Order of two Bloch levels at Γ in a body-centred tetragonal lattice with space group I4̄2d

A particle in the infinite continuum has H = −∇² + V, with

V = −0.8 C₁ − 0.3 C₂
C₁ = cos x cos z + cos x sin z + cos y cos z − cos y sin z
C₂ = cos(2x + y) cos z − cos(2x − y) sin z + cos(x + 2y) sin z + cos(x − 2y) cos z

The coordinates are the phases bᵢ·r of the conventional cell's reciprocal basis, so ∇² = ∂x² + ∂y² + 1.5∂z², with energies in units of ħ²b₁²/2m. Reciprocal vectors G = (h, j, l) have integer entries with h + j + l even, and |G|² = h² + j² + 1.5l².

At Bloch vector k = (0, 0, 0), sector A is odd under (x, y, z) → (−y, −x + π, z + π/2) and (−x, y + π, −z + π/2). Sector B is odd under (−x, −y, z) and (x, −y + π, −z + π/2). Bound their lowest levels, E_A and E_B, and Δ = E_B − E_A.

Bounds are rounded outwards (lower ones down, upper ones up), and each term in a sum's upper bound is rounded up. Percentages, and bounds on Δ for this V, come from the printed numbers.

Term by term V ≥ −(0.8×4 + 0.3×4) = −4.4, and subdividing the cell proves V ≥ v = −2.21.

Sector A has symmetrized waves of kinetic energy 2, 2.5, 6, …, of which six are needed.

function | kinetic energy t | mean square
f₁ = cos x cos y | 2 | 1/4
f₂ = cos x cos z − cos x sin z + cos y cos z + cos y sin z | 2.5 | 1
f₃ = cos(2x + y) cos z + cos(2x − y) sin z − cos(x + 2y) sin z + cos(x − 2y) cos z | 6.5 | 1
f₄ = cos(2x + y) sin z + cos(2x − y) cos z + cos(x + 2y) cos z − cos(x − 2y) sin z | 6.5 | 1
f₅ = cos 3x cos z − cos 3x sin z + cos 3y cos z + cos 3y sin z | 10.5 | 1
f₆ = cos(3x + 2y) cos z − cos(3x − 2y) sin z + cos(2x + 3y) sin z + cos(2x − 3y) cos z | 14.5 | 1

C₁f₁ = (1/2) f₂ + (1/4) f₃ + (1/4) f₄
C₂f₁ = (1/4) f₂ + (1/4) f₄ + (1/4) f₅ + (1/4) f₆
Vf₁ = −0.475 f₂ − 0.2 f₃ − 0.275 f₄ − 0.075 f₅ − 0.075 f₆

So f₁ has energy θ = 2, and squared couplings (after normalization) w₂ = 0.475²×4 = 0.9025, w₃ = 0.2²×4 = 0.16, w₄ = 0.275²×4 = 0.3025, w₅ = 0.075²×4 = 0.0225 and w₆ = 0.075²×4 = 0.0225. W = V − v is nonnegative with mean 2.21 in f₁, so Cauchy–Schwarz gives W ≥ |Wf₁⟩⟨Wf₁|/⟨f₁, Wf₁⟩ (Aronszajn). This rank-one term lifts the lowest level of −∇² + v from −0.21 to at least E, for any E between that and the next level, 0.29, at which Σ w/(t + v − E) ≤ 2.21²/(E + 0.21) − 2.21. At E = 0.19 the left side is 0.9025/0.1 + 0.4625/4.1 + 0.0225/8.1 + 0.0225/12.1 ≤ 9.025 + 0.113 + 0.003 + 0.002 = 9.143 and the right is at least 10, so E_A ≥ 0.19. V averages 0 in f₂, so f₁ + u f₂ has energy (2 − 3.8 u + 10 u²)/(1 + 4 u²), and u = 0.39 gives E_A ≤ 1.27.

Sector B starts at t = 2, 2.5, 2.5, …, of which eleven are needed.

function | t | mean square
g₁ = sin x cos y | 2 | 1/4
g₂ = sin x cos z − sin x sin z | 2.5 | 1/2
g₃ = sin y cos z − sin y sin z | 2.5 | 1/2
g₄ = sin(2x + y) sin z + sin(2x − y) cos z | 6.5 | 1/2
g₅ = sin(2x + y) cos z + sin(2x − y) sin z | 6.5 | 1/2
g₆ = sin(x + 2y) sin z − sin(x − 2y) cos z | 6.5 | 1/2
g₇ = sin(x + 2y) cos z − sin(x − 2y) sin z | 6.5 | 1/2
g₈ = sin 3x cos z − sin 3x sin z | 10.5 | 1/2
g₉ = sin 3y cos z − sin 3y sin z | 10.5 | 1/2
g₁₀ = sin(3x + 2y) cos z − sin(3x − 2y) sin z | 14.5 | 1/2
g₁₁ = sin(2x + 3y) sin z + sin(2x − 3y) cos z | 14.5 | 1/2

C₁g₁ = (1/2) g₂ + (1/4) g₄ + (1/4) g₅ − (1/4) g₆ + (1/4) g₇
C₂g₁ = −(1/4) g₂ + (1/4) g₃ + (1/4) g₄ − (1/4) g₇ + (1/4) g₈ + (1/4) g₉ + (1/4) g₁₀ + (1/4) g₁₁
Vg₁ = −0.325 g₂ − 0.075 g₃ − 0.275 g₄ − 0.2 g₅ + 0.2 g₆ − 0.125 g₇ − 0.075 g₈ − 0.075 g₉ − 0.075 g₁₀ − 0.075 g₁₁

Here θ = 2, and w₂ = 0.325²×2 = 0.21125, w₃ = 0.075²×2 = 0.01125, w₄ = 0.275²×2 = 0.15125, w₅ = 0.2²×2 = 0.08, w₆ = 0.2²×2 = 0.08, w₇ = 0.125²×2 = 0.03125, w₈ = 0.075²×2 = 0.01125, w₉ = 0.075²×2 = 0.01125, w₁₀ = 0.075²×2 = 0.01125 and w₁₁ = 0.075²×2 = 0.01125. Now W has mean 2.21, and E = 0.26 lies between −0.21 and 0.29. The sum is 0.2225/0.03 + 0.3425/4.03 + 0.0225/8.03 + 0.0225/12.03 ≤ 7.417 + 0.085 + 0.003 + 0.002 = 7.507, against 2.21²/0.47 − 2.21 ≥ 8.181, so E_B ≥ 0.26. V averages 0 in g₂, so g₁ + u g₂ has energy (2 − 1.3 u + 5 u²)/(1 + 2 u²), and u = 0.42 gives E_B ≤ 1.73.

So far −1.01 ≤ Δ ≤ 1.54, which leaves the order open. Now let P project on a sector's n functions of least kinetic energy, listed above or not. Ritz's upper bound ignores the rest. Schur's lower bound keeps the couplings to them, but lowers V to −2.21 among them. Aronszajn's lowers W = V + 2.21 ≥ 0 to WP(PWP)⁻¹PW, and also bounds the second level, which Temple's inequality needs.

sector | n | Ritz (upper) | Schur | Aronszajn | Temple | (upper − best lower)/splitting | time
A | 1 | 2.00 | −0.16 | 0.19 | −3.58 | 382% | 4 ms
A | 3 | 1.243 | 1.134 | 1.143 | 1.020 | 21% | 4 ms
A | 7 | 1.1756 | 1.1696 | 1.1698 | 1.1471 | 1.2% | 4 ms
A | 16 | 1.17076 | 1.17065 | 1.17065 | 1.16984 | 0.023% | 5 ms
A | 38 | 1.17066395 | 1.17066358 | 1.17066358 | 1.17065811 | 7.8×10⁻⁵% | 8 ms
B | 1 | 2.00 | 0.16 | 0.26 | no bound | 367% | 4 ms
B | 3 | 1.72 | 1.50 | 1.53 | −11.19 | 40% | 4 ms
B | 8 | 1.659 | 1.639 | 1.640 | 1.493 | 4.0% | 4 ms
B | 19 | 1.6461 | 1.6442 | 1.6442 | 1.6185 | 0.40% | 6 ms
B | 43 | 1.644518 | 1.644505 | 1.644505 | 1.644143 | 0.0027% | 9 ms
B | 103 | 1.64450661 | 1.64450657 | 1.64450657 | 1.64450554 | 8.4×10⁻⁶% | 25 ms

Hence 0.47384262 ≤ Δ ≤ 0.47384303, and A is lower. Among all the levels at this k (uncertified), E_A is band 2 and E_B is shared by bands 3 and 4.

First-order perturbation theory gives Δ = 0, missing the splitting. Second order gives 2 − 0.9025/0.5 − 0.4625/4.5 − 0.0225/8.5 − 0.0225/12.5 ≈ 0.0878 for A, which is provably too low, by about 229% of |Δ|. For B it gives 2 − 0.2225/0.5 − 0.3425/4.5 − 0.0225/8.5 − 0.0225/12.5 ≈ 1.4744, which is provably too low, by about 36% of |Δ|.

With λV in place of V, the two unrounded second-order sums predict Δ ≈ 1.387 λ².

λ | predicted | certified Δ
−1 | 1.39 | [0.473, 0.474]
0.25 | 0.0867 | [0.0700, 0.0701]
0.5 | 0.347 | [0.199, 0.200]
1 | 1.39 | [0.473, 0.474]
2 | 5.55 | [1.02, 1.03]
4 | 22.2 | [2.13, 2.14]